Anticommutation bounds for Ising bonds with mixed axes in a field on a sawtooth chain of 6 triangles

With Pauli matrices X, Y, Z on 13 sites, H is the sum of
−3XᵢXⱼ on i–j = 1–2, 1–3, 2–3, 3–4, 4–5, 5–6, 5–7, 7–9, 8–9, 9–10, 10–11, 11–12, 11–13, 12–13
−2ZᵢZⱼ on i–j = 3–5, 6–7, 7–8, 9–11
−2Zᵢ on every site
Bound its lowest eigenvalue E₀.

Bounds, including those on the stars' eigenvalues, are rounded outwards (lower ones down, upper ones up). Percentages come from the printed bounds.

The 31 terms alone give E₀ ≥ −14×3 − 17×2 = −76. If strings P anticommute in pairs, (Σ cP)² = Σ c². Split H into such groups, and add up their minima:
  −3X₁X₂ − 2Z₁ ≥ −√13
  −3X₁X₃ − 2Z₃ ≥ −√13
  −3X₂X₃ − 2Z₂ ≥ −√13
  −3X₃X₄ − 2Z₃Z₅ ≥ −√13
  −3X₄X₅ − 2Z₄ ≥ −√13
  −3X₅X₆ − 2Z₆ ≥ −√13
  −3X₅X₇ − 2Z₆Z₇ ≥ −√13
  −3X₇X₉ − 2Z₉ ≥ −√13
  −3X₈X₉ − 2Z₈ ≥ −√13
  −3X₉X₁₀ − 2Z₉Z₁₁ ≥ −√13
  −3X₁₀X₁₁ − 2Z₁₀ ≥ −√13
  −3X₁₁X₁₂ − 2Z₁₁ ≥ −√13
  −3X₁₁X₁₃ − 2Z₁₃ ≥ −√13
  −3X₁₂X₁₃ − 2Z₁₂ ≥ −√13
  −2Z₇Z₈ ≥ −2
  −2Z₅ ≥ −2
  −2Z₇ ≥ −2
So E₀ ≥ −14×√13 − 3×2 ≥ −56.478.

Halving some terms between two groups does better:
  −3X₁X₂ − 2Z₁ ≥ −√13
  −3X₁X₃ − 2Z₃Z₅ ≥ −√13
  −3X₂X₃ − 2Z₂ ≥ −√13
  −3X₃X₄ − 2Z₃ ≥ −√13
  −1.5X₄X₅ − 2Z₄ ≥ −2.5
  −1.5X₄X₅ − 2Z₅ ≥ −2.5
  −1.5X₅X₆ − 2Z₆Z₇ ≥ −2.5
  −1.5X₅X₆ − 2Z₆ ≥ −2.5
  −3X₅X₇ − 2Z₇Z₈ ≥ −√13
  −3X₇X₉ − 2Z₇ ≥ −√13
  −1.5X₈X₉ − 2Z₈ ≥ −2.5
  −1.5X₈X₉ − 2Z₉ ≥ −2.5
  −3X₉X₁₀ − 2Z₉Z₁₁ ≥ −√13
  −3X₁₀X₁₁ − 2Z₁₀ ≥ −√13
  −3X₁₁X₁₂ − 2Z₁₂ ≥ −√13
  −3X₁₁X₁₃ − 2Z₁₁ ≥ −√13
  −3X₁₂X₁₃ − 2Z₁₃ ≥ −√13
So E₀ ≥ −11×√13 − 6×2.5 ≥ −54.662.

Or split H into stars, each with the field on a site and half of each of its bonds. Their lowest eigenvalues are at least −3.606 for {1,2,4,10,12,13}, −5.409 for {3,5,9,11}, −3.355 for {6,8} and −5.001 for {7}, so E₀ ≥ −54.983.

From above, take a stabilizer state with X₁X₂ = X₁X₃ = X₃X₄ = X₄X₅ = X₅X₆ = X₅X₇ = X₇X₉ = X₈X₉ = X₉X₁₀ = X₁₀X₁₁ = X₁₁X₁₂ = X₁₁X₁₃ = +1. Then X₂X₃ = X₁X₂·X₁X₃ = +1 and X₁₂X₁₃ = X₁₁X₁₂·X₁₁X₁₃ = +1. The other 17 terms average 0, as each anticommutes with one of these (Z₃Z₅ with X₁X₃, Z₆Z₇ with X₅X₆, Z₇Z₈ with X₅X₇, Z₉Z₁₁ with X₇X₉, Z₁ with X₁X₂, Z₂ with X₁X₂, Z₃ with X₁X₃, Z₄ with X₃X₄, …). So E₀ ≤ −14×3 = −42.

A Lanczos vector on 8192 states certifies E₀ ≤ −48.74164. Relative to that upper bound, the groups are 12% off, the stars 13% and the stabilizer state 14%. A moment bound minimizes ⟨H⟩ requiring only ⟨O†O⟩ ≥ 0, for O in the span of 1 and:
  the 39 single Paulis (99 moments after symmetry): E₀ ≥ −55.333, 14% off
  the 31 terms, knowing only which anticommute (Lovász): E₀ ≥ −54.040, 11% off
  the terms, with their true products (171 moments): E₀ ≥ −51.919, 6.5% off
  + all strings on a site or bond (1397 moments, 2 s): E₀ ≥ −48.945, 0.42% off
  + products of touching terms (1699 moments, 3 s): E₀ ≥ −48.915, 0.36% off

Uncertified means of each type of term:
term | Lovász | last relaxation | a ground state
XX | 0.777 | 0.784 | 0.788
ZZ | 0.633 | 0.434 | 0.424
Z | 0.628 | 0.482 | 0.472